The one-dimensional exponential model of [He–He–H–H]²⁺

Four electrons on a continuous line repel by w(r) = exp(−r/2), in atomic units. Fixed nuclei of charges 2, 2, 1 and 1 at x = −4.25, −1.75, 1.25 and 4.25 attract each with v(x) = −2 exp(−|x + 4.25|/2) − 2 exp(−|x + 1.75|/2) − exp(−|x − 1.25|/2) − exp(−|x − 4.25|/2). E is the lowest singlet, and E′ the lowest triplet. Nuclear repulsion is not included.

Bounds, including those on v and orbital energies, are rounded outwards (lower ones down, upper ones up). Gaps come from the printed numbers.

Cutting the line at ±12 with Neumann conditions can only lower E, and v ≥ −0.056 outside. With one, two, three or four electrons out there, their repulsion dropped and the rest bounded as below, the energy is at least −5.233 − 0.056 = −5.289, −4.055 − 2 × 0.056 = −4.167, −2.295 − 3 × 0.056 = −2.463 or −4 × 0.056 = −0.224. So a lower bound for |x| < 12 holds on the whole line, up to −5.289.

At the nuclei, v(−4.25) = −2 − 2 exp(−1.25) − exp(−2.75) − exp(−4.25) = −2.651, v(−1.75) = −2 exp(−1.25) − 2 − exp(−1.5) − exp(−3) = −2.846, v(1.25) = −2 exp(−2.75) − 2 exp(−1.5) − 1 − exp(−1.5) = −1.797 and v(4.25) = −2 exp(−4.25) − 2 exp(−3) − exp(−1.5) − 1 = −1.351. Inside the cuts, orbitals 1 to 5 have energies of at least −2.295, −1.884, −1.462, −1.146, −0.927. Dropping w gives E ≥ −2 × 2.295 − 2 × 1.884 = −8.358.

A preliminary trial state gives E ≤ −6.13. Bazley's inequality w ≥ P[P(w + c)⁻¹P]⁻¹P − c holds for any projection P and shift c > 0. If P keeps the orbital products with energy under the cutoff −6.13 + 6c, all others stay at or above −6.13, and a finite matrix gives the bound. Projected singly, the pairs in the orbitals (1,1,2,2), even or odd under exchange, would trade means for harmonic means:
pair | number | ⟨w⟩ | 1/⟨1/(w + 0.02)⟩ − 0.02
(1,1) even | 1 | 0.594 | 0.485
(1,2) odd | 3 | 0.476 − 0.140 ≈ 0.336 | 0.268
(1,2) even | 1 | 0.476 + 0.140 ≈ 0.616 | 0.506
(2,2) even | 1 | 0.471 | 0.286
First order is about −8.358 + 0.594 + 3 × 0.336 + 0.616 + 0.471 ≈ −5.669. The cutoff −6.01 keeps 54 singlets and gives −6.167. The best trial state's main configurations in the first eight orbitals have these uncertified weights.
orbitals | energy | in that matrix's lowest state | in the best trial state
(1,1,2,3) | −2 × 2.295 − 1.884 − 1.462 = −7.936 | 0.3416 | 0.3433
(1,1,2,4) | −2 × 2.295 − 1.884 − 1.146 = −7.620 | 0.3135 | 0.3068
(1,1,2,2) | −2 × 2.295 − 2 × 1.884 = −8.358 | 0.1687 | 0.1646
(1,1,2,5) | −2 × 2.295 − 1.884 − 0.927 = −7.401 | 0.0659 | 0.0625
(1,2,2,3) | −2.295 − 2 × 1.884 − 1.462 = −7.525 | 0.0365 | 0.0366
(1,2,3,3) | −2.295 − 1.884 − 2 × 1.462 = −7.103 | 0.0124 | 0.0150
(1,2,3,4) | −2.295 − 1.884 − 1.462 − 1.146 = −6.787 | 0.0101 | 0.0104
all others | – | 0.0513 | 0.0608

Rayleigh–Ritz with walls at ±12 gives upper bounds, and gaps are relative to w's effect, 2.22.
c | cutoff | Neumann states | lower | upper | gap | time
0.02 | −6.01 | 54 | −6.167 | −6.130 | 1.7% | 0.12 s
0.15 | −5.23 | 152 | −6.148 | −6.134 | 0.63% | 0.20 s
0.3 | −4.33 | 398 | −6.1418 | −6.1357 | 0.27% | 0.41 s
0.5 | −3.13 | 1158 | −6.1393 | −6.1363 | 0.14% | 1.6 s
So −6.1393 ≤ E ≤ −6.1363. Removing electrons in turn (the least spin is lowest, by Lieb–Mattis) leaves [He–He–H–H]³⁺ in [−5.2322, −5.2307], costing 0.9041 to 0.9086, then [He–He–H–H]⁴⁺ in [−4.05470, −4.05468], costing 1.17600 to 1.17752, then [He–He–H–H]⁵⁺ in [−2.29413, −2.29412], costing 1.76055 to 1.76058.

The same method encloses the other state.
state | bound without w (inside the cuts) | main orbitals and weight | lower | upper | minus E
lowest triplet | −7.936 | (1,1,2,3), 42% | −6.1052 | −6.1022 | [0.0311, 0.0371]

Moving the four nuclei gives:
spacings | nuclear repulsion | that plus E | E′ − E (≥ 0 by Lieb–Mattis)
1.5, 2, 2 | 3.7392 | [−3.9019, −3.8978] | [0.1561, 0.1682]
2, 2.5, 2.5 | 2.7664 | [−4.0359, −4.0291] | [0.0698, 0.0836]
2.5, 3, 3 | 2.07137 | [−4.0680, −4.0649] | [0.0311, 0.0371]
3, 3.5, 3.5 | 1.5653 | [−4.0629, −4.0572] | [0.0102, 0.0215]
4, 4.5, 4.5 | 0.9113 | [−4.0068, −3.9970] | [0, 0.0148]
So along this path the total has a local minimum between (2, 2.5, 2.5) and (3, 3.5, 3.5).